Three-spin clusters in a Heisenberg magnet on two tetrahedra that share a corner

Site i has spin sᵢ and spin vector Sᵢ (ħ = 1). Enclose the lowest eigenvalue E₀ of
  H = −S₁·S₂ + S₁·S₃ − S₁·S₄ + S₂·S₃ − S₂·S₄ + 3S₃·S₄ + S₄·S₅ + S₄·S₆ + 3S₄·S₇ + 3S₅·S₆ + 3S₅·S₇ + 3S₆·S₇, with all spins 1/2

Bounds are rounded outwards (lower ones down, upper ones up). Percentages come from the rounded numbers as printed.

Giving each term its own lowest eigenvalue, E₀ ≥ −15. On the doublets of three spins ½, the swaps 2Sᵢ·Sⱼ + ½ act as reflections in mirrors 60° apart. So a cluster with couplings u, v, w has the levels −(u + v + w)/4 ± R/2, with R² = u² + v² + w² − uv − uw − vw, and a quartet at (u + v + w)/4. Split H into these parts:
  −S₁·S₂ + (1/2)S₁·S₃ + (1/2)S₂·S₃ has R² = 1 + 1/4 + 1/4 + 1/2 + 1/2 − 1/4 = 9/4, minimum −3/4
  (1/2)S₁·S₃ − S₁·S₄ + (1/2)S₃·S₄ has R² = 1/4 + 1 + 1/4 + 1/2 − 1/4 + 1/2 = 9/4, minimum −3/4
  (1/2)S₂·S₃ − S₂·S₄ + (1/2)S₃·S₄ has R² = 9/4, minimum −3/4
  2S₃·S₄ + 2S₄·S₇ has R² = 4 + 4 − 4 = 4, minimum −2
  (1/2)S₄·S₅ + (1/2)S₄·S₆ + (1/2)S₅·S₆ has R² = 1/4 + 1/4 + 1/4 − 1/4 − 1/4 − 1/4 = 0, minimum −3/8
  (1/2)S₄·S₅ + (1/2)S₄·S₇ + (1/2)S₅·S₇ has R² = 0, minimum −3/8
  (1/2)S₄·S₆ + (1/2)S₄·S₇ + (1/2)S₆·S₇ has R² = 0, minimum −3/8
  (5/2)S₅·S₆ + (5/2)S₅·S₇ + (5/2)S₆·S₇ has R² = 25/4 + 25/4 + 25/4 − 25/4 − 25/4 − 25/4 = 0, minimum −15/8
The shared terms add up: 1/2 + 1/2 = 1 for S₁·S₃, S₂·S₃, S₄·S₅, S₄·S₆; 1/2 + 1/2 + 2 = 3 for S₃·S₄; 2 + 1/2 + 1/2 = 3 for S₄·S₇; 1/2 + 5/2 = 3 for S₅·S₆, S₅·S₇, S₆·S₇. So E₀ ≥ −29/4 = −7.25.

For an upper bound, take 5a − 4b − 2c + d, where a = (1,3)(4,7)(5,6), b = (2,7)(3,4)(5,6), c = (1,2)(3,7)(5,6), d = (1,7)(2,4)(5,6) are products of singlets (↑↓ − ↓↑)/√2, with the free spin up. Between two of them, Sᵢ·Sⱼ is −3/4 or 3/4 times the overlap if their bonds link i to j in an odd or even number of steps, and otherwise 0. So
  ⟨a|H|a⟩ = (3/4)(−1 − 3 − 3) = −21/4
  ⟨a|b⟩ = −1/4, ⟨a|H|b⟩ = (−3/16)(−1 − 1 − 1 − 1 − 1 − 3 − 3 − 3) = 21/8
  ⟨a|c⟩ = 1/4, ⟨a|H|c⟩ = (3/16)(1 − 1 + 1 + 1 − 1 + 3 − 3 − 3) = −3/8
  ⟨a|d⟩ = −1/4, ⟨a|H|d⟩ = (−3/16)(1 − 1 − 1 + 1 + 1 − 3 − 3 − 3) = 3/2
  ⟨b|H|b⟩ = (3/4)(−3 − 3) = −9/2
  ⟨b|c⟩ = −1/4, ⟨b|H|c⟩ = (−3/16)(1 − 1 − 1 + 1 + 1 − 3 + 3 − 3) = 3/8
  ⟨b|d⟩ = 1/4, ⟨b|H|d⟩ = (3/16)(−1 + 1 + 1 + 1 + 1 − 3 + 3 − 3) = 0
  ⟨c|H|c⟩ = (3/4)(1 − 3) = −3/2
  ⟨c|d⟩ = −1/4, ⟨c|H|d⟩ = (−3/16)(1 + 1 − 1 − 1 + 1 + 3 − 3 − 3) = 3/8
  ⟨d|H|d⟩ = (3/4)(1 − 3) = −3/2
and ⟨H⟩ = [25·(−21/4) − 40·(21/8) − 20·(−3/8) + 10·(3/2) + 16·(−9/2) + 16·(3/8) + 4·(−3/2) − 4·(3/8) − 3/2]/[25 − 40·(−1/4) − 20·(1/4) + 10·(−1/4) + 16 + 16·(−1/4) − 8·(1/4) + 4 − 4·(−1/4) + 1] = −385/58 ≤ −6.6379.

Hence −7.25 ≤ E₀ ≤ −6.6379, a gap of 9.2% of the trial energy's depth below the spectrum's mean (at 0). Numerically (uncertified) E₀ ≈ −6.6428, so the lower bound has over 99% of the slack.